A Coulomb centre in an anisotropic trap

(a) A particle in three dimensions has H = p₁² + p₂² + (9/4)p₃² − 2/r + y²/4 + z², with ħ = 1 and momenta p₁, p₂, p₃ along x, y, z. Enclose its lowest energy E₀.
(b) As in (a), with H = p₁² + p₂² + (9/4)p₃² − 2/r + y²/4 + 4z².

Bounds are rounded outwards (lower ones down, upper ones up). Gaps and percentages come from the rounded numbers as printed.

(a) Split the coefficient of pᵢ² as sᵢ² + tᵢ². Expanding Σ‖(sᵢ∂ᵢ + κxᵢ/r)ψ‖² ≥ 0 gives Σsᵢ²pᵢ² ≥ (κ/r)Σsᵢ(1 − xᵢ²/r²) − κ², and the last sum is at least that of the two smallest sᵢ, so κ can be set to cancel the Coulomb term. The rest of each kinetic term goes to the trap, as t²p² + w²x² ≥ tw.

All of the kinetic energy: s = (1, 1, 3/2) needs κ = 2/(1 + 1) = 1, so E₀ ≥ −1.

One share for all axes: s = (4/5, 4/5, 6/5) leaves t = (3/5, 3/5, 9/10), and needs κ = 2/(4/5 + 4/5) = 5/4, so E₀ ≥ −25/16 + 3/10 + 9/10 = −29/80 > −0.363.

A share for each axis: s = (1, 12/13, 9/10) leaves t = (0, 5/13, 6/5), and needs κ = 2/(9/10 + 12/13) = 260/237, so E₀ ≥ −67600/56169 + 5/26 + 6/5 > 0.188.

A radial state sees the averages over the axes, (17/12)(−∇² + V) with V = 5r²/17 − 24/(17r); call the bracket's lowest level ε. Take ψ = (1 + 4r/3)φ with φ = e^(−5r/3), so that ψ′/φ = −20r/9 − 1/3. Averaging over the normalized φ², ⟨rⁿ⁺¹⟩/⟨rⁿ⟩ = 3(n + 3)/10, so ⟨1/r⟩ = 5/3, ⟨r⟩ = 9/10, ⟨r²⟩ = 27/25, ⟨r³⟩ = 81/50 and ⟨r⁴⟩ = 729/250. Then
  norm = ⟨16r²/9 + 8r/3 + 1⟩ = 48/25 + 12/5 + 1 = 133/25
  kinetic = ⟨400r²/81 + 40r/27 + 1/9⟩ = 16/3 + 4/3 + 1/9 = 61/9
  potential = ⟨80r⁴/153 + 40r³/51 + 5r²/17 − 128r/51 − 64/17 − 24/(17r)⟩ = 648/425 + 108/85 + 27/85 − 192/85 − 64/17 − 40/17 = −2237/425
and ε ≤ (61/9 − 2237/425)/(133/25) = 5792/20349 < 0.285. Hence, from the unrounded value, E₀ ≤ (17/12)ε ≤ 1448/3591 < 0.404.

So 0.188 ≤ E₀ ≤ 0.404, a gap of 12% of the kinetic energy (1.85). Numerically (uncertified) E₀ ≈ 0.3494. On the same scale the lower bounds −1.000, −0.363 and 0.188 miss it by 73%, 39% and 8.7%, and the upper by 3.0%.

(b) All of the kinetic energy: s = (1, 1, 3/2) needs κ = 2/(1 + 1) = 1, so E₀ ≥ −1.

One share for all axes: s = (4/5, 4/5, 6/5) leaves t = (3/5, 3/5, 9/10), and needs κ = 2/(4/5 + 4/5) = 5/4, so E₀ ≥ −25/16 + 3/10 + 9/5 = 43/80 > 0.53.

A share for each axis: s = (1, 12/13, 9/10) leaves t = (0, 5/13, 6/5), and needs κ = 2/(9/10 + 12/13) = 260/237, so E₀ ≥ −67600/56169 + 5/26 + 12/5 > 1.38.

A radial state sees the averages over the axes, (17/12)(−∇² + V) with V = r² − 24/(17r); call the bracket's lowest level ε. The state ψ = e^(−a²r²/2) has ⟨rⁿ⁺²⟩/⟨rⁿ⟩ = (n + 3)/(2a²) and ⟨r⟩ = 2/(√π·a), and kinetic energy 3a²/2. So ⟨−∇² + V⟩ = 3a²/2 + 3/(2a²) − 48a/(17√π), which has a minimum near a = 1.16, and a = 5/4 gives ε ≤ 75/32 + 24/25 − 60/(17√π) < 1.32. Hence, from the unrounded value, E₀ ≤ (17/12)ε ≤ 14977/3200 − 5/√π < 1.86.

So 1.38 ≤ E₀ ≤ 1.86, a gap of 18% of the kinetic energy (2.73). Numerically (uncertified) E₀ ≈ 1.621. On the same scale the lower bounds −1.00, 0.53 and 1.38 miss it by 96%, 40% and 8.8%, and the upper by 8.8%.